An electron in an island with two mirror planes and 11 facets

In nm, the crystal is cut out by z ≥ 0, y ≤ 3, x + y ≤ 5, y + z ≤ 5 and y + 2z ≤ 9, with their images under sign changes of x and y. Bound the lowest eigenvalue λ of the continuum −∇² with hard walls, and the confinement energy 38.1λ/m meV for an effective mass of m = 0.2 electron masses.

Bounds are rounded outwards (lower ones down, upper ones up). Gaps, percentages and energies in meV come from the printed bounds.

facet | copies | corners | area | distance from (0, 0, 2) | copies×area/distance
z = 0 | 1 | (−2, −3, 0), (2, −3, 0), (5, 0, 0), (2, 3, 0), (−2, 3, 0), (−5, 0, 0) | 42 | 2 | 21
y = 3 | 2 | (−2, 3, 0), (−2, 3, 2), (2, 3, 2), (2, 3, 0) | 8 | 3 | 16/3
x + y = 5 | 4 | (5, 0, 0), (2, 3, 0), (2, 3, 2), (4, 1, 4), (5, 0, 9/2) | 41√2/4 | 5√2/2 | 82/5
y + z = 5 | 2 | (−2, 3, 2), (−4, 1, 4), (4, 1, 4), (2, 3, 2) | 12√2 | 3√2/2 | 16
y + 2z = 9 | 2 | (−5, 0, 9/2), (5, 0, 9/2), (4, 1, 4), (−4, 1, 4) | 9√5/2 | √5 | 9

The volume is 28 + 16 + 205/3 + 24 + 15 = 454/3, and a ball of that volume has a lower level (Faber–Krahn), so λ ≥ 0.9030. A trial state that is constant on scaled copies of the surface gives λ ≤ π²Σ(area/distance)/(3×volume) ≈ π²×67.733/(3×151.33), at most 1.473.

The section at height z has the area S = 42 for 0 ≤ z ≤ 2, 50 − 2z² for 2 ≤ z ≤ 4 and 18 + 32z − 8z² for 4 ≤ z ≤ 9/2. By Faber–Krahn in the plane it costs at least V = (2.4048255…)²π/S, so the lowest level of −f″ + Vf is a lower bound. With each slab's least V, integrate −f″ + Vf = 0.974f downwards from f(9/2) = 0:

down to z | largest S | V ≥ | −f′/f
4.25 | 9.500 | 1.91 | 4.08
4 | 18.00 | 1.00 | 2.02
3.75 | 21.88 | 0.830 | 1.32
3.5 | 25.50 | 0.712 | 0.941
3.25 | 28.88 | 0.629 | 0.690
3 | 32.00 | 0.567 | 0.501
2.75 | 34.88 | 0.520 | 0.343
2.5 | 37.50 | 0.484 | 0.201
2.25 | 39.88 | 0.455 | 0.067
2 | 42.00 | 0.432 | −0.069
1.75 | 42.00 | 0.432 | −0.210
1.5 | 42.00 | 0.432 | −0.366
1.25 | 42.00 | 0.432 | −0.555
1 | 42.00 | 0.432 | −0.804
0.75 | 42.00 | 0.432 | −1.18
0.5 | 42.00 | 0.432 | −1.88
0.25 | 42.00 | 0.432 | −3.85
0 | 42.00 | 0.432 | −149

With no node, λ ≥ 0.974. Among states even under x → −x and y → −y, Liu's Crouzeix–Raviart bound (10000 faces) puts the first two levels above 1.08 and 2.01. Given the second, Lehmann–Goerisch turns each Ritz upper bound into a lower one, here with polynomials on 67 tetrahedra:

degree | functions | lower | upper | gap/upper | time
2 | 79 | 1.154 | 1.217 | 5.2% | 20 ms
3 | 277 | 1.1889 | 1.1913 | 0.20% | 30 ms
4 | 670 | 1.19017 | 1.19047 | 0.025% | 70 ms
6 | 2309 | 1.190340 | 1.190373 | 0.0028% | 0.3 s

With 1.190340 ≤ λ ≤ 1.190373, the energy is 226.759 to 226.767 meV, of which Faber–Krahn proves 76% and the slices 82%. The lowest level that is odd under x → −x lies in [1.68646, 1.68694], by the same method, so it is 94.504 to 94.603 meV higher. The lowest level that is odd under y → −y lies in [2.3541, 2.3578], by the same method, so it is 221.68 to 222.41 meV higher.